Three electrons on a sphere around a monopole

Three electrons move on a continuous sphere of radius R = 8 bohr, pierced evenly by two flux quanta (all Landau levels, no Zeeman term). In units of R and ħ²/mR², and with kinetic momenta π, H = Σ½πᵢ² + ΣV over three pairs, with V = 8/r along the chord r. E is the lowest level with S = 1/2, L = 2.

Bounds are rounded outwards (lower ones down, upper ones up); a tiny safety margin can shift even round values. Gaps come from the printed numbers.

Shells l = 1, 2, 3, 4, … have energies 0.5, 2.5, 5.5, 9.5, … This symmetry first occurs in the configuration (1)³, and has 1, 3, 3, 2, 2, 6, 5, … multiplets at kinetic energies 1.5, 3.5, 5.5, 6.5, 7.5, 8.5, 10.5, … So r ≤ 2 gives E ≥ 1.5 + 3 × 4 = 13.5.

In Legendre polynomials 1/r = ΣPₖ and r = 4/3 − (4/5)P₁ − (4/21)P₂ − (4/45)P₃ − … By exchange symmetry and angular momentum J, that state and the first of some other symmetries have these numbers of pairs.
pair | J | ⟨1/r⟩ = ⟨P₀⟩ + ⟨P₁⟩ + … | ⟨r⟩ | S = 1/2, L = 2 | S = 1/2, L = 1 | S = 3/2, L = 0 | S = 3/2, L = 2
(1)², antisymmetric | 1 | 1 − 1/4 − 1/20 = 7/10 | 54/35 | 3/2 | 3/2 | 3 | 1
(1)², symmetric | 0 | 1 − 1/2 + 1/10 = 3/5 | 12/7 | 0 | 2/3 | 0 | 0
(1)², symmetric | 2 | 1 + 1/4 + 1/100 = 63/50 | 198/175 | 3/2 | 5/6 | 0 | 0
(1)(2), antisymmetric | 1 | 1 − 3/10 + 1/10 − 3/35 = 5/7 | 164/105 | 0 | 0 | 0 | 9/10
(1)(2), antisymmetric | 2 | 1 + 1/15 − 1/5 − 1/35 = 88/105 | 416/315 | 0 | 0 | 0 | 1/6
(1)(2), antisymmetric | 3 | 1 − 2/15 − 4/35 − 1/245 = 110/147 | 3224/2205 | 0 | 0 | 0 | 14/15
For S = 1/2, L = 2, first order is 1.5 + 8 × (1.0500 + 1.8900), so E ≤ 25.021. Bazley's V ≥ Π(ΠV⁻¹Π)⁻¹Π, with Π projecting on this configuration, puts 1/⟨r⟩ for ⟨1/r⟩, giving 1.5 + 8 × (0.9722 + 1.3258) ≈ 19.884, but the untouched levels start at 3.5, so only that much is proved.

Projecting V + c on all products under a kinetic cut leaves the others above cut − 3c. For example 1/(V + 5.6) ≈ 0.0830 − 0.0306P₁ − 0.0146P₂ − 0.00841P₃ − … Against Rayleigh–Ritz there, relative to the Coulomb shift 17.2:
cut | multiplets | c | lower | upper | gap | time
5.5 | 4 | 0 | 5.500 | 19.722 | 83% | 10 ms
8.5 | 11 | 0 | 8.500 | 18.953 | 61% | 30 ms
14.5 | 34 | 0 | 14.500 | 18.672 | 24% | 0.096 s
22.5 | 74 | 1.2 | 18.6633 | 18.6666 | 0.019% | 0.30 s
35.5 | 153 | 5.6 | 18.6639 | 18.6660 | 0.012% | 1.9 s
At the last cut c = 0 would give 18.6636. Altogether 18.6639 ≤ E ≤ 18.6660. In the trial state's main configurations, the projected (and trial) state has weight 0.446 (0.444) in (1)³, 0.422 (0.422) in (1)²(2), 0.047 (0.047) in (1)(2)², 0.038 (0.038) in (1)²(3) and 0.024 (0.024) in (2)³, and its pairs average P₁ ≈ −0.330 (−0.331), P₂ ≈ −0.065 (−0.065) and P₃ ≈ 0.047 (0.047).

The same method encloses those other symmetries' lowest levels.
symmetry | first in | first order | lowest level | against E
S = 1/2, L = 1 | (1)³ | 1.5 + 8 × (1.0500 + 0.4000 + 1.0500) ≈ 21.500 | [17.9212, 17.9235] | 0.7404 to 0.7448 below
S = 3/2, L = 0 | (1)³ | 1.5 + 8 × (2.1000) ≈ 18.300 | [17.4144, 17.4156] | 1.2483 to 1.2516 below
S = 3/2, L = 2 | (1)²(2) | 3.5 + 8 × (0.7000 + 0.6429 + 0.1397 + 0.6984) ≈ 20.948 | [19.6310, 19.6323] | 0.9650 to 0.9684 above